A ring of 19 squares around 1/10 of a flux quantum

· A B C D ·
E F ○ ○ G ·
H I ○ ○ J ·
K L M N O P
Q R S · · ·

A flux f = 1/10 threads the hole ○, and the lettered unit squares are field-free, with Neumann walls. Bound the lowest eigenvalue λ₁ of the continuum magnetic Laplacian.

Bounds, including those on the difference between two levels, are rounded outwards (lower ones down, upper ones up). Gaps and that difference come from the printed bounds.

For an upper bound, let ψ have constant modulus, and let its phase change only across the strips from the hole to the outside: B, C, G, J and N of length 1; EF, HI and MS of length 2. They add like resistors, to Σ1/length = 13/2, so λ₁ ≤ (π/5)²/(19×13/2) ≤ 0.00320.

From below, split ψ into its means on the squares and a remainder, which costs at least π². That gives 1/λ₁ ≤ 1/a + 1/π², where a is the lowest level of the squares' graph Laplacian, with the phase π/5 on LM and RS. Less 0.00188, that matrix has these Gaussian pivots:

square | neighbours | diagonal | pivot
A | B F | 1.99812 | 1.998
B | A C | 1.99812 | 1.498
C | B D | 1.99812 | 1.330
D | C G | 1.99812 | 1.246
E | F H | 1.99812 | 1.998
F | A E I | 2.99812 | 1.695
G | D J | 1.99812 | 1.172
H | E I K | 2.99812 | 2.347
I | F H L | 2.99812 | 1.675
J | G O | 1.99812 | 1.134
K | H L Q | 2.99812 | 2.385
L | I K M R | 3.99812 | 2.648
M | L N S | 2.99812 | 2.620
N | M O | 1.99812 | 1.617
O | J N P | 2.99812 | 1.477
P | O | 0.99812 | 0.321
Q | K R | 1.99812 | 1.421
R | L Q S | 2.99812 | 1.376
S | M R | 1.99812 | 7.6×10⁻⁵

All 19 are positive, so a > 0.00188 and λ₁ ≥ 0.00187. On Crouzeix–Raviart triangles of diameter h:

h | edges | Liu's bound | linear Ritz | gap/Ritz | time
1 | 129 | 0.00206 | 0.00251 | 18% | 10 ms
1/2 | 486 | 0.00217 | 0.00235 | 7.7% | 30 ms
1/4 | 1884 | 0.002221 | 0.002292 | 3.1% | 50 ms
1/8 | 7416 | 0.002241 | 0.002270 | 1.3% | 0.2 s

Given Liu's bound on a higher level, Lehmann–Goerisch with quartic elements encloses two.

f | graph bound | given | λ₁ | λ₂ | strips' bound
1/16 | 0.000736 | λ₃ ≥ 0.288 | 0.0008828 to 0.0008829 | 0.1878 to 0.1879 | π²/7904 ≤ 0.00125
1/10 | 0.00187 | λ₃ ≥ 0.297 | 0.002254 to 0.002256 | 0.1794 to 0.1795 | 2π²/6175 ≤ 0.00320
1/8 | 0.00292 | λ₃ ≥ 0.305 | 0.003515 to 0.003516 | 0.1728 to 0.1729 | π²/1976 ≤ 0.00500
1/4 | 0.0113 | λ₃ ≥ 0.35 | 0.01375 to 0.01376 | 0.1360 to 0.1361 | π²/494 ≤ 0.0200
3/8 | 0.0241 | λ₃ ≥ 0.392 | 0.02907 to 0.02909 | 0.1025 to 0.1026 | 9π²/1976 ≤ 0.0450
7/16 | 0.0302 | λ₃ ≥ 0.406 | 0.03652 to 0.03653 | 0.09041 to 0.09042 | 49π²/7904 ≤ 0.0612
1/2 | 0.0329 | λ₃ ≥ 0.412 | 0.03996 to 0.03997 | 0.08539 to 0.08540 | 2π²/247 ≤ 0.0800

At f = 1/2 they avoid crossing by 0.0454 to 0.0455, and the lower quartic state has these probabilities, in percent and uncertified:

   ·  4.4  2.4  0.6 <0.1    ·
 7.2  6.3    ○    ○  0.3    ·
 8.0  7.7    ○    ○  1.7    ·
 8.6  8.3  7.3  5.1  3.3  3.2
 9.0  8.6  8.0    ·    ·    ·